The order of the low levels of He₃⁴⁺ (triangle with sides R and 3R/2 at 60°, R = 1.25 bohr)

Two electrons move in the continuum around fixed nuclei: He(1) is a distance R from He(2) and He(3) is 3R/2 from it, at an angle of 60°, where R = 1.25. In atomic units Ĥ = h₁ + h₂ + 1/r₁₂, with h = −∇²/2 − 2/r_He(1) − 2/r_He(2) − 2/r_He(3). Energies omit the nuclear repulsion, 4/1.25 + 4/1.654 + 4/1.875 ≈ 7.752. The point group is Cs, with He(1) at (0.75, 0, 0), He(2) at (−0.12, −0.90, 0) and He(3) at (−0.64, 0.90, 0). Levels are numbered 1¹A′, 2¹A′, … in each sector. How much of their order can be proved?

Bounds are rounded outwards (lower ones down, upper ones up). Gaps come from the printed numbers.

The states of h below −0.93 are counted by the eigenvalues above 1 of its Birman–Schwinger kernel. Expanding that in 1950 Sturmians, with a bound on the rest, shows that eigenvalue number 29 is at most 0.966, so there are only 28: 19×a′ + 9×a″. Gaussian orbitals |i⟩ approximate those, and 3×a″ + 8×a′ more allow for correlation. Bounds on their residuals prove h ≥ Σ eᵢ|i⟩⟨i| − 0.93(1 − P), where P projects on all 39. These are the main ones used below, with their radius about the centre of charge, their mean inverse distance from each kind of centre (which shows where they sit) and their e:

orbital | √⟨r²⟩ | ⟨1/r_He(1)⟩ | ⟨1/r_He(2)⟩ | ⟨1/r_He(3)⟩ | e
1a′ | 0.971 | 1.51 | 1.33 | 0.75 | −5.238
2a′ | 1.27 | 0.69 | 0.90 | 1.82 | −4.145
3a′ | 1.20 | 1.51 | 1.34 | 0.68 | −3.859
1a″ | 1.53 | 0.75 | 0.72 | 0.62 | −2.716
4a′ | 1.8 | 0.71 | 0.75 | 0.69 | −2.344

Without repulsion a configuration has its bare energy, the sum of its e. A state with an electron outside P is only known to lie above −5.238 − 0.93 = −6.168, a ceiling on every bound from these orbitals. Bazley's projection restores part of the repulsion: by Cauchy–Schwarz, 1/r₁₂ is at least the operator that is (Q r₁₂ Q)⁻¹ on a set Q of configurations and 0 elsewhere, so that replacement lowers every level. Here Q holds all 1521 products, and the true Ĥ in the same space gives upper bounds (15 s). Each gap is relative to the level's distance below the one-electron ion at −5.234.

level | leading configuration (uncertified) | its bare energy | lower | upper | gap
1¹A′ | (1a′)² 95% | −5.238 − 5.238 = −10.476 | −9.509 | −9.462 | 1.1%
1³A′ | 1a′ 2a′ 99% | −5.238 − 4.145 = −9.383 | −8.783 | −8.768 | 0.42%
2¹A′ | 1a′ 2a′ 91% | −5.238 − 4.145 = −9.383 | −8.563 | −8.521 | 1.3%
2³A′ | 1a′ 3a′ 99% | −5.238 − 3.859 = −9.097 | −8.404 | −8.385 | 0.60%
3¹A′ | 1a′ 3a′ 84% | −5.238 − 3.859 = −9.097 | −8.044 | −7.970 | 2.7%
3³A′ | 2a′ 3a′ 99% | −4.145 − 3.859 = −8.004 | −7.420 | −7.404 | 0.74%
4¹A′ | (2a′)² 46% | −4.145 − 4.145 = −8.290 | −7.412 | −7.360 | 2.4%
1³A″ | 1a′ 1a″ 98% | −5.238 − 2.716 = −7.954 | −7.336 | −7.320 | 0.77%
1¹A″ | 1a′ 1a″ 95% | −5.238 − 2.716 = −7.954 | −7.240 | −7.206 | 1.7%
5¹A′ | 2a′ 3a′ 48% | −4.145 − 3.859 = −8.004 | −7.202 | −7.135 | 3.5%
4³A′ | 1a′ 4a′ 91% | −5.238 − 2.344 = −7.582 | −7.002 | −6.985 | 0.97%

The same calculation puts every other level at −6.912 or above, so exactly 6·1 + 5·3 = 21 states lie lower, counting each level's spin and spatial degeneracy. The proved order is 1¹A′ < 1³A′ < 2¹A′ < 2³A′ < 3¹A′ < {3³A′, 4¹A′} < 1³A″ < 1¹A″ < 5¹A′ < 4³A′, with overlapping enclosures in braces.

Separate Temple–Lehmann bounds with correlated Gaussians narrow 1¹A′ to [−9.466346, −9.466070], 1³A′ to [−8.770100, −8.769551] and 1³A″ to [−7.322841, −7.322050].

Where one configuration makes up at least half of both a triplet and a singlet of the same symmetry, the best of these enclosures test Hund's rule. The means are those of the pure configuration in each spin:

configuration | levels | ⟨r₁₂⟩ | ⟨1/r₁₂⟩ | singlet − triplet | lower level
1a′ 2a′ | 1³A′, 2¹A′ | 1.80, 1.42 | 0.621, 0.943 | [0.206551, 0.249100] | triplet
1a′ 3a′ | 2³A′, 3¹A′ | 1.58, 1.09 | 0.721, 1.28 | [0.341, 0.434] | triplet
1a′ 1a″ | 1³A″, 1¹A″ | 1.77, 1.56 | 0.657, 0.819 | [0.082050, 0.116841] | triplet